Free energy of a spin-1/2 Heisenberg cluster on a Möbius ladder of 6 rungs

Quantum spins a, b, c, d, e, f, g, h, i, j, k, l of size 1/2 have H = ΣJ S·S′ = a·b + a·l + b·c + c·d + d·e + e·f + f·g + g·h + h·i + i·j + j·k + k·l + 3 (a·g + b·h + c·i + d·j + e·k + f·l). With ħ and Boltzmann's constant 1, bound F = −T ln Z at T = 1.

Bounds are rounded outwards (lower ones down, upper ones up), and the gaps between them come from the printed numbers.

There are 2¹² = 4096 states. With X = S(S + 1) = 3/4, the means mₙ of Hⁿ over them are m₁ = 0, m₂ = ΣJ²XX′/3 = (12×(3/4)² + 6×9×(3/4)²)/3 = 99/8 and, with no triangles, m₃ = −ΣJ³XX′/6 = −(12×(3/4)² + 6×27×(3/4)²)/6 = −261/16. Exact integer traces give the next ones as 7065/16, −57375/32, 3493233/128, −12667851/64.

Adding angular momenta, b·(a + c) ≥ −1, 3 a·g ≥ −9/4, l·(a + k) ≥ −1, 3 b·h ≥ −9/4, d·(c + e) ≥ −1, 3 c·i ≥ −9/4, 3 d·j ≥ −9/4, f·(e + g) ≥ −1, 3 e·k ≥ −9/4, 3 f·l ≥ −9/4, h·(g + i) ≥ −1 and j·(i + k) ≥ −1, so H ≥ −39/2. Parallel spins give the ceiling 15/2.

Z/4096 is the mean over the spectrum of φ(x) = exp(−x), whose derivatives alternate in sign. A Gauss, Radau or Lobatto rule replaces the spectrum by a few weighted nodes with the same first K moments. It fixes none, one or both of those two ends as nodes, and the others are the roots of an orthogonal polynomial. By Hermite's remainder it overestimates Z if it has a node at −39/2, and otherwise underestimates it.
K = 2: Radau gives (11/349) φ(−39/2) + (338/349) φ(33/52) ≈ 9.275×10⁶ + 0.5, so F ≥ −24.361.
   Radau gives (50/61) φ(−33/20) + (11/61) φ(15/2) ≈ 4.268 + 0.0001, so F ≤ −9.768.
K = 3: Lobatto gives 0.0099423 φ(−39/2) + 0.85204 φ(−235/238) + 0.13802 φ(15/2) ≈ 2.926×10⁶ + 2 + 8×10⁻⁵, so F ≥ −23.207.
   Gauss, from the roots of 88x² + 116x − 1089, gives 0.40792 φ(−4.2381) + 0.5921 φ(2.920) ≈ 28.26 + 0.03, so F ≤ −11.660.
K = 4: Radau, from the roots of 40148x² + 3572x − 465513, gives 0.00212601 φ(−39/2) + 0.48633 φ(−3.450) + 0.51154 φ(3.361) ≈ 625616 + 15 + 0.02, so F ≥ −21.665.
   Radau, from the roots of 6308x² + 27296x − 46743, gives 0.2432 φ(−5.641) + 0.6957 φ(1.314) + 0.06107 φ(15/2) ≈ 68.52 + 0.19 + 3×10⁻⁵, so F ≤ −12.547.
K = 5: Lobatto, from the roots of 606534x² + 1839335x − 5269849, gives 0.000762715 φ(−39/2) + 0.3110 φ(−4.831) + 0.6392 φ(1.798) + 0.04905 φ(15/2) ≈ 224442 + 39 + 0.1 + 3×10⁻⁵, so F ≥ −20.640.
   Gauss, from the roots of x³ + 3.78033x² − 30.6987x − 30.4691, gives 0.10722 φ(−7.3804) + 0.59664 φ(−0.9145) + 0.29614 φ(4.515) ≈ 172.0 + 1.5 + 0.003, so F ≤ −13.473.
K = 6: Radau, from the roots of x³ + 2.014x² − 30.86x − 9.985, gives 0.000227506 φ(−39/2) + 0.1529 φ(−6.515) + 0.5997 φ(−0.3180) + 0.2472 φ(4.819) ≈ 66948 + 103 + 0.8 + 0.002, so F ≥ −19.431.
   Radau, from the roots of x³ + 7.796944x² − 13.31795x − 60.23265, gives 0.0565568 φ(−8.53044) + 0.4699 φ(−2.316) + 0.4451 φ(3.049) + 0.02847 φ(15/2) ≈ 286.6 + 4.8 + 0.02 + 2×10⁻⁵, so F ≤ −13.992.

Twenty traces took 47 s. Gaps are relative to −T ln 4096 − F, which is 6.84 at the last row's midpoint, and some odd K are skipped.
K | F ≥ | F ≤ | gap
6 | −19.431 | −13.992 | 80%
7 | −18.530 | −14.455 | 60%
8 | −17.547 | −14.721 | 41%
9 | −16.793 | −14.923 | 27%
10 | −16.095 | −15.033 | 16%
12 | −15.366 | −15.133 | 3.4%
14 | −15.185 | −15.154 | 0.45%
16 | −15.1595 | −15.1569 | 0.038%
18 | −15.15730 | −15.15714 | 0.0023%
20 | −15.1571686 | −15.1571622 | 9.4×10⁻⁵%
For the lower bound at K = 6, the bond-by-bond floor −45/2 gives −21.488, and the floor −14.36 from a certified diagonalization gives −16.385.

The susceptibility has χT = tr M²e^(−H/T)/Z, with M = ΣSᶻ. The same rules bound that trace, on the spectrum weighted by M², and it is divided by the opposite bound on Z. The mean of M² over all states is ΣX/3 = 3, that of M²H is (2/9)ΣJXX′ = 15/4, and higher powers of H give 153/4, 1365/16, 18681/16, 68535/32. With K = 12:
T | F ≥ | F ≤ | χT ≥ | χT ≤
4 | −34.969 | −34.968 | 2.110 | 2.111
2 | −20.199 | −20.197 | 1.367 | 1.369
1 | −15.37 | −15.13 | 0.37 | 0.59
1/2 | −16.86 | −14.07 | 0.0001 | no useful bound
1/4 | −18.18 | −13.70 | 1×10⁻¹¹ | no useful bound